Stability against breakup of t K⁺ K⁻ π⁻

Four point charges move in continuous three-dimensional space, with H = Σ pᵢ²/2mᵢ + Σᵢ<ⱼ qᵢqⱼ/rᵢⱼ and ħ = 1. Particles 1 to 4 are t, K⁺, K⁻, π⁻, with charges +1, +1, −1, −1 and masses 26.58, 4.672, 4.672, 1.321 in muon masses, so that energies are in muonic hartree. Only Coulomb forces act, and nothing decays. E is the bottom of the spectrum, at zero total momentum. Labels such as 13 name groups of particles. Is there a bound state, and by how much?

All bounds are rounded outwards (lower ones down, upper ones up). Percentages come from the printed numbers and, except the first trial function's, are rounded down.

By the HVZ theorem the continuum starts at the lowest breakup into two fragments. A trial energy proves binding only against lower bounds on those. A fragment with no attraction counts as 0, and a pair with attraction −g/r and ν = 1/mᵢ + 1/mⱼ has −g²/(2ν). Triples are bounded below by a verified local energy (Barta) or by their pairs. Upper bounds come from Gaussians or from their own breakups. Rounded outwards:
13 (t K⁻): g = 1, ν = 1/26.58 + 1/4.672, energy [−1.986782, −1.986781]
14 (t π⁻): g = 1, ν = 1/26.58 + 1/1.321, energy [−0.629228, −0.629227]
23 (K⁺ K⁻): g = 1, ν = 1/4.672 + 1/4.672, energy −1.168
24 (K⁺ π⁻): g = 1, ν = 1/4.672 + 1/1.321, energy [−0.514911, −0.514910]
123 (t K⁺ K⁻): [−1.990540, −1.986781], not shown to be below its pair 13
124 (t K⁺ π⁻): [−0.642725, −0.640189], at least 1.7% below its pair 14
134 (t K⁻ π⁻): [−1.989700, −1.986781], not shown to be below its pair 13
234 (K⁺ K⁻ π⁻): [−1.169600, −1.168000], not shown to be below its pair 23

The breakups are:
fragments | their charges | energy
13 + 24 | 0, 0 | [−2.501693, −2.501691]
134 + 2 | −1, +1 | [−1.989700, −1.986781]
123 + 4 | +1, −1 | [−1.990540, −1.986781]
14 + 23 | 0, 0 | [−1.797228, −1.797227]
234 + 1 | −1, +1 | [−1.169600, −1.168000]
124 + 3 | +1, −1 | [−0.642725, −0.640189]
12 + 34 | +2, −2 | 0
The lowest is 13 + 24.

A first trial function is exp(−Σ aᵢⱼrᵢⱼ²), with a₁₃ = 4.5, a₁₄ = 0.0030, a₂₃ = 0.010, a₂₄ = 0.30 and the rest zero. Its kinetic energy is (3/2)Σaν ≈ (3/2)(4.5 × 0.2517 + 0.0030 × 0.7946 + 0.010 × 0.4281 + 0.30 × 0.9710) ≈ 2.146. Each ⟨1/r⟩ is √(8/(πΩ)), where Ω is the pair's resistance in a network of conductances aᵢⱼ: Ω₁₂ = 77.23, Ω₁₃ = 0.2221, Ω₁₄ = 79.01, Ω₂₃ = 77.11, Ω₂₄ = 3.308, Ω₃₄ = 78.89. The potential energy is 0.1816 − 3.386 − 0.1795 − 0.1817 − 0.8774 + 0.1797 ≈ −4.263. The total, about −2.117, is 15% short of −2.501693.

Sums of such Gaussians, with every aᵢⱼ locally optimized as a random search adds terms, under a growing cap on their widths, give in ball arithmetic the upper bounds U. Margins are relative, and rounded down.
Gaussians | U | margin below −2.501693 | seconds
1 | −2.1195 | −15.3% | 0.06
3 | −2.4212 | −3.22% | 0.2
8 | −2.4932 | −0.340% | 0.6
20 | −2.500708 | −0.0394% | 1.5
60 | −2.501510 | −0.00732% | 3.1
200 | −2.501610 | −0.00332% | 12

The best U stays 8.1×10⁻⁵ above the fragments' upper bound, with ⟨r₃₄⟩ = 53 in the last trial state. So no binding is found, though these bounds don't exclude it. A separate splitting of H into triples gives E ≥ −2.6582, so the binding energy is at most 0.157.